Ising model on the hyperoctagon lattice, with J₁, J₃ and J₄

The infinite hyperoctagon lattice has sites (1,0,−1), (0,0,0), (−1,1,0), (0,−1,1), repeated with periods (2,2,2), (2,−2,2) and (−2,2,2), with metric R² = x² + y² + z². Each site has a spin σ = ±1, and H = Σ J σᵢσⱼ, counting each pair once, with couplings labelled by symmetry class.

class | R² | example | pairs per site
1 | 2 | (0,0,0) to (−1,1,0) | 3/2
3 | 10 | (0,0,0) to (3,1,0) | 3
4 | 12 | (0,0,0) to (−2,2,2) | 3

Bound the ground-state energy per site, E₀, for (J₁, J₃, J₄) = (−5, 2, 1), (6, −2, −1), (−20, 4, −1) and (3, −1, −1).

With spatial averages C = ⟨σᵢσⱼ⟩, the energy per site is E = (3/2)J₁C₁ + 3J₃C₃ + 3J₄C₄. An inequality that holds in every state of a small cluster can be averaged over all the cluster's symmetry images. That makes it a linear constraint on these moments in any configuration, periodic or not. Below, a, b, c, … are the values on a cluster's sites, in order, and brackets give the classes of their pairs. Each step adds a constraint that the last optimum violates, and minimizes E again. The steps were picked from a wider search, with the final certificate known.

For (−5, 2, 1), E = −(15/2)C₁ + 6C₃ + 3C₄. Term by term, E ≥ −33/2 at the moments (C₁, C₃, C₄) = (1, −1, −1).
On the tetrahedron a (2,1,−1), b (1,0,−1), c (0,0,0), d (−1,1,0) [ab, bc, cd in class 1; da in 3], one of a = b, b = c, c = d, d ≠ a must fail. Their failure rates obey 3(1 − C₁)/2 + (1 + C₃)/2 ≥ 1, or L₁ = 2 − 3C₁ + C₃ ≥ 0. It was −2 at the last optimum; now linear programming gives E ≥ −23/2 at (1/3, −1, −1).
On the tetrahedron a (0,0,0), b (−1,1,0), c (1,−1,−2), d (3,1,0) [ab in 1; da in 3; bc, cd in 4], one of a = b, b ≠ c, c ≠ d, d ≠ a must fail. Their failure rates obey (1 − C₁)/2 + 2(1 + C₄)/2 + (1 + C₃)/2 ≥ 1, or L₂ = 2 − C₁ + C₃ + 2C₄ ≥ 0. It was −4/3; now E ≥ −19/2 at (1/3, −1, −1/3).
On the tetrahedron a (3,2,1), b (3,1,0), c (0,0,0), d (0,3,1) [ab in 1; bc, cd, da in 3], one of a = b, b ≠ c, c ≠ d, d ≠ a must fail. Their failure rates obey (1 − C₁)/2 + 3(1 + C₃)/2 ≥ 1, or L₃ = 2 − C₁ + 3C₃ ≥ 0. It was −4/3; now E ≥ −33/4 at (1/2, −1/2, −1/2).
On a (1,0,−1), b (−2,1,−1), c (0,0,0), d (0,−1,1), e (−1,2,1) [ac, cd in 1; ad, bc, be, ce in a further class 2, with R² = 6; ab, de in 3; ae, bd in 4], ⟨(a+b−c+d+e)²⟩ = 5 − 4C₁ + 4C₃ + 4C₄ ≥ 1, as the sum is odd, so L₄ = 1 − C₁ + C₃ + C₄ ≥ 0. It was −1/2; now E ≥ −27/4 at (1/2, −1/2, 0).
The certificate is E + 27/4 = (21/16)L₁ + (9/16)L₃ + 3L₄, in which no term is negative. From above, a search of periodic cells suggests σ = −1 only where x + y − z ≡ 0, 2 mod 8 (16-site cell). Per cell 6 of 24, 36 of 48 and 24 of 48 pairs are antiparallel, which matches the optimum, so E₀ = −27/4.
Relative to the ordering energy (a uniformly random configuration’s energy minus this one’s), 27/4, the gap went 144%, 70%, 41%, 22%, 0, and dropping one constraint reopens it to 26% (L₁), 11% (L₃) or 22% (L₄). For general couplings the multipliers are (−9J₁ − 6J₃ − 12J₄)/16 on L₁, (3J₁ + 18J₃ − 12J₄)/16 on L₃ and 3J₄ on L₄. Varying J₃ alone, the proof holds for 3/2 ≤ J₃ ≤ 11/2. Above 11/2 the structure is beaten by σ = −1 only where 2x + y ≡ 0, 1 mod 4 (8-site cell), with moments (−1, −1, −1).

For (6, −2, −1), E = 9C₁ − 6C₃ − 3C₄. With L₁ to L₄, E ≥ −18 at (−1, 1, 1).
On the tetrahedron a (2,1,−1), b (−1,1,0), c (0,0,0), d (1,0,−1) [bc, cd, da in 1; ab in 3], one of a = b, b ≠ c, c ≠ d, d ≠ a must fail. Their failure rates obey (1 − C₃)/2 + 3(1 + C₁)/2 ≥ 1, or L₅ = 2 + 3C₁ − C₃ ≥ 0. It was −2; now E ≥ −12 at (−1/3, 1, 1).
On the sites of L₂, one of a ≠ b, b = c, c = d, d = a must fail. Their failure rates obey (1 + C₁)/2 + 2(1 − C₄)/2 + (1 − C₃)/2 ≥ 1, or L₆ = 2 + C₁ − C₃ − 2C₄ ≥ 0. It was −4/3; now E ≥ −10 at (−1/3, 1, 1/3).
On the tetrahedron a (0,3,1), b (0,0,0), c (3,1,0), d (3,2,1) [cd in 1; ab, bc, da in 3], one of a = b, b = c, c ≠ d, d = a must fail. Their failure rates obey 3(1 − C₃)/2 + (1 + C₁)/2 ≥ 1, or L₇ = 2 + C₁ − 3C₃ ≥ 0. It was −4/3; now E ≥ −9 at (−1/2, 1/2, 1/2).
On the sites of L₄, ⟨(a−b+c+d−e)²⟩ = 5 + 4C₁ − 4C₃ − 4C₄ ≥ 1, so L₈ = 1 + C₁ − C₃ − C₄ ≥ 0. It was −1/2; now E ≥ −15/2 at (−1/2, 1/2, 0).
The certificate is E + 15/2 = (15/8)L₅ + (3/8)L₇ + 3L₈. Take σ = −1 only at (2,1,−1), (0,0,0), (3,1,0), (0,−1,1), (−1,2,1), (2,2,2), (1,3,2), (1,0,3), with periods (4,4,0), (4,0,4), (0,4,4) (16-site cell). Per cell 18 of 24, 12 of 48 and 24 of 48 pairs are antiparallel, which matches the optimum, so E₀ = −15/2.
Relative to the ordering energy, 15/2, the gap went 140%, 60%, 33%, 20%, 0, and dropping one constraint reopens it to 33% (L₅), 6.7% (L₇) or 20% (L₈). As C₁ = −1/2 + (3/8)L₅ − (1/8)L₇, any configuration within ε of E₀ has −1/2 − (1/3)ε ≤ C₁ ≤ −1/2 + (1/5)ε.

For (−20, 4, −1), E = −30C₁ + 12C₃ − 3C₄. With L₁ to L₈, E ≥ −24 at (1/2, −1/2, 1).
On the tetrahedron a (2,2,−2), b (0,0,0), c (1,0,−1), d (3,2,1) [bc in 1; da in 3; ab, cd in 4], one of a = b, b = c, c = d, d ≠ a must fail. Their failure rates obey 2(1 − C₄)/2 + (1 − C₁)/2 + (1 + C₃)/2 ≥ 1, or L₉ = 2 − C₁ + C₃ − 2C₄ ≥ 0. It was −1; now E ≥ −45/2 at (1/2, −1/2, 1/2).
On a (1,−1,−2), b (2,2,−2), c (1,0,−1), d (2,1,−1), e (0,0,0), f (4,0,0), g (−1,1,0), k (3,1,0), l (0,−1,1), m (4,−1,1), o (−1,2,1), p (3,2,1), add these lines, whose means follow the arrows:
  −(ac + bd + eg + fk + fm + go) − 2(cd + ce + dk + el + kp) → −16C₁
  2ek + al + bp + cf + dg + lo + mp → 8C₃
  −(co + cp + dl + dm) → −4C₄
  lm + op − (ef + gk) → 0, in a further class 6, with R² = 16
Over 2¹² states the least sum is −12, so L₁₀ = 3 − 4C₁ + 2C₃ − C₄ ≥ 0. It was −1/2; now E ≥ −21 at (1, 1, 1).
The certificate is E + 21 = 6L₁ + 3L₁₀. Take σ = +1 everywhere. Per cell 0 of 6, 0 of 12 and 0 of 12 pairs are antiparallel, which matches the optimum, so E₀ = −21.
Relative to the ordering energy, 21, the gap went 14%, 7.1%, 0, and dropping one constraint reopens it to 19% (L₁) or 7.1% (L₁₀). For general couplings the multipliers are 3J₃ + 6J₄ on L₁, −3J₄ on L₁₀ and (−3J₁ − 18J₃ − 12J₄)/2 on (1 − C₁). Varying J₄ alone, the proof holds for −2 ≤ J₄ ≤ −1. Above −1 the structure is beaten by σ = −1 only where x + y − z ≡ 0, 2 mod 8 (16-site cell), with moments (1/2, −1/2, 0).

For (3, −1, −1), E = (9/2)C₁ − 3C₃ − 3C₄. With L₁ to L₁₀, E ≥ −9/2 at (−1, −1, 1).
On the tetrahedron a (1,0,−1), b (−1,2,1), c (−1,1,0), d (0,0,0) [bc, cd, da in 1; ab in 4], one of a = b, b ≠ c, c ≠ d, d ≠ a must fail. Their failure rates obey (1 − C₄)/2 + 3(1 + C₁)/2 ≥ 1, or L₁₁ = 2 + 3C₁ − C₄ ≥ 0. It was −2; now E ≥ −39/10 at (−3/5, 1/5, 1/5).
On a (1,0,−1), b (2,1,−1), c (0,0,0), d (4,0,0), e (−1,1,0), f (3,1,0), g (3,−2,1), k (0,−1,1), l (4,−1,1), m (−1,2,1), o (3,2,1), p (0,3,1), r (2,−2,2), s (1,−1,2), t (2,2,2), u (1,3,2), v (1,0,3), w (2,1,3), add:
  4(ab + vw) + 3(ac + bf + ce + df + rs + sv + tu + tw) + 2(ck + dl + em + fo + gl + gr + ks + mp + ot + pu) → 52C₁
  −(ad + as + be + bt + cp + cv + fg + fw + ls + mt + rw + uv) − 2(cf + st) → −16C₃
  −(am + ao + bk + bl + cr + dt + es + fu + gv + kw + ov + pw) − 2(dr + eu) → −16C₄
  do + ek + kr + ou − 2(cs + ft) → 0, in class 2
  2(ct + fs) − (ag + bp + lw + mv) → 0, in a further class 4′, with R² = 12
  at + bs + cw + fv − (ap + bg + lv + mw) → 0, in a further class 5, with R² = 14
Over 2¹⁸ states the least sum is −36, so L₁₂ = 9 + 13C₁ − 4C₃ − 4C₄ ≥ 0. It was −2/5; now E ≥ −23/6 at (−5/9, 1/3, 1/9).
The certificate is E + 23/6 = (7/3)L₈ + (1/6)L₁₂. Take σ = −1 only at (2,1,−1), (0,0,0), (3,1,0), (0,−1,1), (−1,2,1), (2,2,2), (1,3,2), (1,0,3), with periods (4,4,0), (4,0,4), (0,4,4) (16-site cell). Per cell 18 of 24, 12 of 48 and 24 of 48 pairs are antiparallel, and the moments are (−1/2, 1/2, 0), so −23/6 ≤ E₀ ≤ −15/4. The gap, (1/6)·(1/2) = 1/12, comes from L₁₂ = 1/2. The search did not close it.
Relative to the ordering energy, 15/4, the gap went 20%, 4.0%, 2.2%, and dropping one constraint widens it to 30% (L₈) or 4.0% (L₁₂). The simpler choice of σ = −1 only where z ≡ 1 mod 2 (4-site cell) has moments (−1/3, −1/3, 1), so the certificate's nonzero term is L₁₂ = 2, and it lies (1/6)·2 = 1/3 above the lower bound.

The searches whose results were kept took 0.9 s.